Proving the ground-state spin of a seven-site cluster with 13 bonds as a hopping varies

The seven sites have one orbital each, and the 13 bonds are 1–2–3–4–5–6, 1–3, 1–4, 2–4, 2–5, 2–6, 2–7, 3–7 and 4–6. The Hamiltonian is H = −t Σ hᵢⱼ + U Σ nᵢ↑nᵢ↓ + V Σ (nᵢ − 1)(nⱼ − 1), where hᵢⱼ = Σσ (c†ᵢσ cⱼσ + h.c.) hops along a bond. Here t = 1, U = 4 and V = 2 on the bonds, so energies are in units of t.

Let H(λ) be this Hamiltonian with the hopping on 3–4 multiplied by λ. E(S) is the finite model's lowest energy with eight electrons and total spin S. Which spin is lowest at each point of 0.2 ≤ λ ≤ 0.8?

Lower bounds are rounded down, intervals where the spin is proved are rounded inwards, and those that contain a crossing outwards. Percentages come from the printed intervals.

Values on a grid prove nothing in between, but each E is a minimum of functions linear in λ, and so is concave. It therefore lies above the chord through any two lower bounds, between their points, and below the straight line ⟨H(λ)⟩ of any one trial state, whose slope is that state's hopping energy on the scaled bonds per unit λ. The lower bounds below come from verified Cholesky factorizations (the numbers of multiplets are 490 for S = 0 and 588 for S = 1; 1 s in all), and the lines from the lowest state at each point, rounded upwards.

λ | E(0) ≥ | line above E(0) | E(1) ≥ | line above E(1) | other spins ≥
0.2 | −3.5471 | −3.6451 + 0.4904λ | −3.6788 | −3.8007 + 0.6103λ | −2.2469
0.5 | −3.4712 | −3.3605 − 0.2211λ | −3.5137 | −3.749 + 0.4709λ | −2.2473
0.555 | −3.4902 | −3.2341 − 0.4612λ | −3.4903 | −3.6846 + 0.3504λ | −2.2506
0.56 | −3.4926 | −3.2239 − 0.4795λ | −3.4886 | −3.6702 + 0.3245λ | −2.2509
0.6 | −3.5143 | −3.1533 − 0.6014λ | −3.4837 | −3.3752 − 0.1806λ | −2.2540
0.8 | −3.6663 | −2.9778 − 0.8604λ | −3.6380 | −2.9121 − 0.9072λ | −2.2771

The lines above E(1) from λ = 0.2 and 0.5 meet at λ ≈ 0.37088, at a height of −3.5744. The nearest rival chord, under E(0), is at −3.5039 there and clears both ends too, so S = 1 on that whole interval. Between λ = 0.5 and 0.555, the chord under E(0) minus the line −3.749 + 0.4709λ above E(1) goes from 0.04235 to −0.0025495, which gives S = 1 from 0.5 up to 0.551. Between λ = 0.6 and 0.8, the chord under E(1) minus the line −3.1533 − 0.6014λ above E(0) goes from 0.03044 to −0.00358, which gives S = 0 from 0.6 up to 0.778. The points were chosen one at a time, each near the middle of a long stretch that was still open. Using every interval's chords and the lines from its two ends, they decide this much:

point added | proved | share of the range left open
0.2 and 0.8 | S = 1 on (0.2, 0.362); S = 0 on (0.77, 0.8) | 68%
0.5 | S = 1 on (0.2, 0.537); S = 0 on (0.737, 0.8) | 33%
0.6 | S = 1 on (0.2, 0.546); S = 0 on (0.567, 0.8) | 3.5%
0.56 | S = 1 on (0.2, 0.5539); S = 0 on (0.5558, 0.8) | 0.32%
0.555 | S = 1 on (0.2, 0.55489); S = 0 on (0.5553, 0.8) | 0.068%

The triplet and the singlet cross somewhere in 0.55489 ≤ λ ≤ 0.55530. At λ = 0.555 their lines' slopes are 0.3504 and −0.4612, so raising λ favours the singlet.